Weighted clusters for a compass-type model on an eight-coordinated cubic net

Spins 1/2 with Pauli matrices σ = (X, Y, Z) sit on an infinite eight-coordinated cubic net. Its 3D cell has six sites (A1 to A6), and A2(−1,−1,−1) is A2 shifted by (−1,−1,−1) cells. Each cell's 24 bonds are equivalent, with K = 1: x-bonds A1–A2(−1,−1,−1), A1–A3(−1,−1,0), A1–A5, A1–A6, A2–A4(0,0,1), A3–A4(1,1,1), A4–A5(1,0,0), A4–A6; y-bonds A1–A2, A1–A6(−1,0,0), A2–A3, A2–A4(0,1,1), A2–A5(0,0,1), A3–A6, A4–A6(0,0,−1), A5–A6(0,1,0); z-bonds A1–A3(−1,−1,−1), A1–A5(0,−1,0), A2–A3(−1,0,0), A2–A5, A3–A4, A3–A6(0,1,0), A4–A5, A5–A6(−1,0,−1).
H = Σ K σᵞᵢσᵞⱼ counts each bond once. Here γ is the bond's own axis. Bound the ground-state energy per site, e.

Bounds are rounded outwards (lower ones down, upper ones up). Unless stated otherwise, gaps and percentages come from the printed numbers.

Let k be the mean of ⟨σᵞσᵞ⟩ over the bonds. Then e = 4k. A symmetry that permutes the bonds' axes permutes X, Y and Z with them, by a rotation that includes time reversal if the permutation is odd. A site's half of its bonds splits by axis into anticommuting sums, with norms (2, 1, 1) at A1. Their squares add, so e ≥ −√(2² + 1² + 1²) ≥ −2.4495.

Any state bounds e from above. These repeat a unit along the given cell vectors, perhaps with commuting or disjoint gates on top, so that interval arithmetic can evaluate them on the infinite lattice.
optimized unit | repeated by | e ≤
six unentangled spins | (1,0,0) (0,1,0) (0,0,1) | −1.4142
six spins with 24 commuting gates exp(−iθSᶻSᶻ), one a bond, in local axes | (1,0,0) (0,1,0) (0,0,1) | −1.5811
one 16-site and one 2-site cluster | (1,1,2) (1,0,0) (0,1,−1) | −1.4926
one 12-site cluster joined by three 4-site gates | (1,1,2) (1,0,0) (0,1,0) | −1.5419

For Anderson's cluster bound, spread one cell's total coupling, 24 for k, over the matching terms in a cluster, to make an operator W. Averaged over its symmetry copies, ⟨W⟩ = 6e in the ground state, so e ≥ λ/6 for its lowest eigenvalue λ. The weights can be tuned, and other terms added with weights that cancel over equivalent places, since neither changes that average. These are six of 49 clusters tried with tuned weights, each the best trade-off of bound and simplicity in its size range, except V, picked as a weaker contrast:
I, A1 with four of its eight neighbours: A1, A2(−1,−1,−1), A3(−1,−1,−1), A5, A2
II, A1 with six of its eight neighbours: A1, A2(−1,−1,−1), A3(−1,−1,−1), A5, A2, A5(0,−1,0), A6
III, a square with four of its 18 neighbours: A1, A2, A4(0,0,1), A6, A5, A5(0,−1,0), A5(0,0,1), A5(1,0,1)
IV, a square with seven of its 19 neighbours: A1, A2, A3, A6, A5, A4, A4(0,0,1), A1(1,1,1), A5(1,0,1), A5(0,−1,0), A5(0,0,1)
V, A1 with four of its eight neighbours and six further sites: A1, A2, A5(0,−1,0), A6(−1,0,0), A3(−1,−1,−1), A3(−1,0,0), A5(0,0,1), A2(0,−1,−1), A6(−1,−1,−1), A1(0,1,1), A1(0,−1,−1)
VI, A1 with its eight neighbours and four further sites: A1, A5, A6, A3(−1,−1,0), A2(−1,−1,−1), A2, A5(0,−1,0), A6(−1,0,0), A3(−1,−1,−1), A4, A4(−1,0,0), A4(0,0,1), A4(−1,−1,0)

The table has certified lower bounds on e, with the number of free weights in brackets. The gap is from a row's best bound to the best trial state's energy, relative to that energy's magnitude, 1.5811.
cluster | sites | bonds | equal weights | tuned weights | added pair terms | added four-site terms | gap | seconds
I | 5 | 6 | −2.2010 | −2.1343 (5) | −2.1343 (15) | none free | 35% | <0.1
II | 7 | 9 | −2.1922 | −2.0992 (8) | −1.9181 (45) | not run | 21% | 0.5
III | 8 | 12 | −2.0922 | −2.0541 (2) | −2.0541 (6) | none free | 30% | 0.3
IV | 11 | 20 | −2.1594 | −1.9848 (9) | −1.8293 (66) | not run | 16% | 9
V | 11 | 16 | −2.5600 | −2.4642 (3) | −2.1980 (16) | not run | 39% | 2
VI | 13 | 24 | −2.2721 | −1.9701 (5) | −1.7497 (36) | not run | 11% | 32
On VI, tuned weights close 44% of the gap from −2.2721 and added pair terms 32%. The 7 sites of II beat the 11 of V by 0.2799.

Number the sites of VI from 1 to 13. Each row's terms share its weight evenly.
for | terms | equal weight | mean in a ground state of that W | tuned weight
k | 1–2, 1–3, 1–4, 1–5 | 4 | −0.822 | 6.1
k | 1–6, 1–7, 1–8, 1–9 | 4 | −0.215 | 11
k | 2–6, 3–7, 4–8, 5–9 | 4 | −0.348 | 3.9
k | 2–10, 3–12, 4–13, 5–11 | 4 | −0.294 | 1.1
k | 2–11, 3–10, 4–12, 5–13 | 4 | −0.861 | 0
k | 6–12, 7–13, 8–11, 9–10 | 4 | −0.868 | 1.9
Equal weights let k be −0.868 on 6–12 but −0.215 on the equivalent 1–6. Tuning gives these two terms the weights 0.48 and 2.8, and both means become −0.492 in a mixture of the tuned W's lowest states. With these rounded weights, interval Cholesky factorization proves W ≥ −11.8243, so e ≥ −1.9708. The table's −1.9701 comes from a separate certificate, with the weights tuned to seven decimals.

That optimum still tells apart operators that the lattice makes equivalent. Added terms equalize the sets (a), (b) and (c) in turn, each the best of up to four tried, using ten of the 31 further free weights.
set | added terms | mean just before its turn | weight
(a) | X₁X₁₀, X₁X₁₁, X₁X₁₂, X₁X₁₃ | 0.383 | −1.57
(a) | Y₅Y₈, Y₃Y₆, Z₄Z₇, Z₂Z₉ | −0.119 | −0.44
(a) | Y₆Y₈, Z₇Z₉ | 0.583 | 2.01
(b) | Y₁Y₃, Y₁Y₅, Z₁Z₂, Z₁Z₄ | −0.282 | 0.34
(b) | X₁X₆, X₁X₇, X₁X₈, X₁X₉ | −0.206 | 0.13
(b) | Y₄Y₈, Y₂Y₆, Z₅Z₉, Z₃Z₇ | 0.239 | 0.78
(b) | X₄X₁₃, X₅X₁₁, X₂X₁₀, X₃X₁₂ | −0.596 | −0.71
(b) | Y₅Y₁₃, Y₃Y₁₀, Z₄Z₁₂, Z₂Z₁₁ | 0.117 | −0.44
(b) | Y₆Y₁₂, Y₈Y₁₁, Z₉Z₁₀, Z₇Z₁₃ | −0.523 | −0.1
(c) | X₂X₃, X₃X₄, X₂X₅, X₄X₅ | 0.498 | 1.39
(c) | X₂X₈, X₅X₇, X₄X₆, X₃X₉ | 0.277 | −0.54
(c) | Y₉Y₁₁, Y₇Y₁₂, Z₆Z₁₀, Z₈Z₁₃ | 0.315 | −0.06
(c) | Y₉Y₁₃, Y₇Y₁₀, Z₆Z₁₁, Z₈Z₁₂ | 0.131 | −0.79
The six earlier weights are now 7.53, 13.41, 1.9, 0.55, −0.23, 0.84. With this rounding, W ≥ −10.6529, so e ≥ −1.7755, a gain of 0.1953. With unrounded weights, the three steps bring 40%, 40% and 20% of the gain. The table's −1.7497 comes from a separate certificate, with all 36 free weights tuned to seven decimals.

The best lower bound is the table's entry for VI with added pair terms, whose certificate isn't printed. So −1.7497 ≤ e ≤ −1.5811, which is 0.1669 to 0.3355 below the unentangled state's −1.4142. Diagonalizing 12 sites with periods (1,1,0) (1,0,1) (0,1,1) gives an uncertified −1.6000.